Temple and Schur bounds for Cr₂Ni₂ as a butterfly

Sites 1, 2 are Cr³⁺ (s = 3/2); sites 3, 4 are Ni²⁺ (s = 1). H = Σ J Sᵢ·Sⱼ over 5 bonds (model values, cm⁻¹):
J = 20 on 1–4
J = 16 on 1–2, 1–3, 2–3, 2–4
Bound E(S), the lowest energy of total spin S, and find the ground state's spin.

Bounds are rounded outwards (lower ones down, upper ones up), and the terms of Schur's sum are rounded up. Errors and differences come from the printed numbers.

With S(…) summing spins, H is H₀ = 16 S₁·S(3,4) + 16 S(1,3,4)·S₂ plus V = 4 S₁·S₄. If S(3,4) and S(1,3,4) have spins a and b, H₀ has Kambe's levels ε = −8 a(a+1) + 8 S(S+1) − 60. Also 4 S₁·S₄ ≥ −4×1×(3/2 + 1) = −10.

By Weyl, a sector's nth level is at least its nth ε − 10; ρ is this bound for n = 2. Its first Kambe state has ⟨H⟩ = η ≥ E, where each bond of V adds J × projection factors × the dot product of the groups it joins. V's squared elements w to other states follow from 6j symbols, and only nonzero ones are listed. Temple gives E ≥ η − Σw/(ρ − η) if η < ρ. The Schur complement gives E ≥ L if L < ρ and Σ w/(ε − 10 − L) ≤ η − L.

S = 0, 3 multiplets: (a, b) = (2, 3/2) at ε = −108, (1, 3/2) at −76, (0, 3/2) at −60.
  η = −108 + 4×(1/2)×(−3) = −114, and ρ = −86.
  To (1, 3/2) at −76: w = 4²×1 = 16
  Temple: E ≥ −114 − 16/28 ≥ −114.572.
  Schur: L = −114.561 works, as 16/28.561 ≤ 0.5603 ≤ 0.561.

S = 1, 7 multiplets: (a, b) = (2, 1/2) at ε = −92, (2, 3/2) at −92, (2, 5/2) at −92, (1, 1/2) at −60, …
  η = −92 + 4×(1/2)×(−9/2) = −101. The lowest ε is degenerate, so Weyl's E ≥ −102 stands.

Diagonalization certifies −114.4481 ≤ E(0) ≤ −114.4480. Errors from that upper end, relative to η − E ≈ −114 + 114.448 = 0.448, with Schur and Ritz keeping the lowest Kambe states exactly:
  Weyl: ≥ −118 (793%)
  Temple: ≥ −114.572 (28%)
  1 state: ≥ −114.561 (25%), ≤ −114 (100%)
  2 states: ≥ −114.4501 (0.47%), ≤ −114.4390 (2.0%)
Second-order perturbation theory, −114 − 16/32 ≈ −114.500, is too low by 12% of η − E.

For other spins Weyl gives E(2) ≥ −70 from (2, 1/2), E(3) ≥ −22 from (2, 3/2), E(4) ≥ 42 from (2, 5/2), and no less for the rest. So S = 0 is lowest, by between −102 + 114.448 = 12.448 and −101 + 114.4481 = 13.4481 cm⁻¹.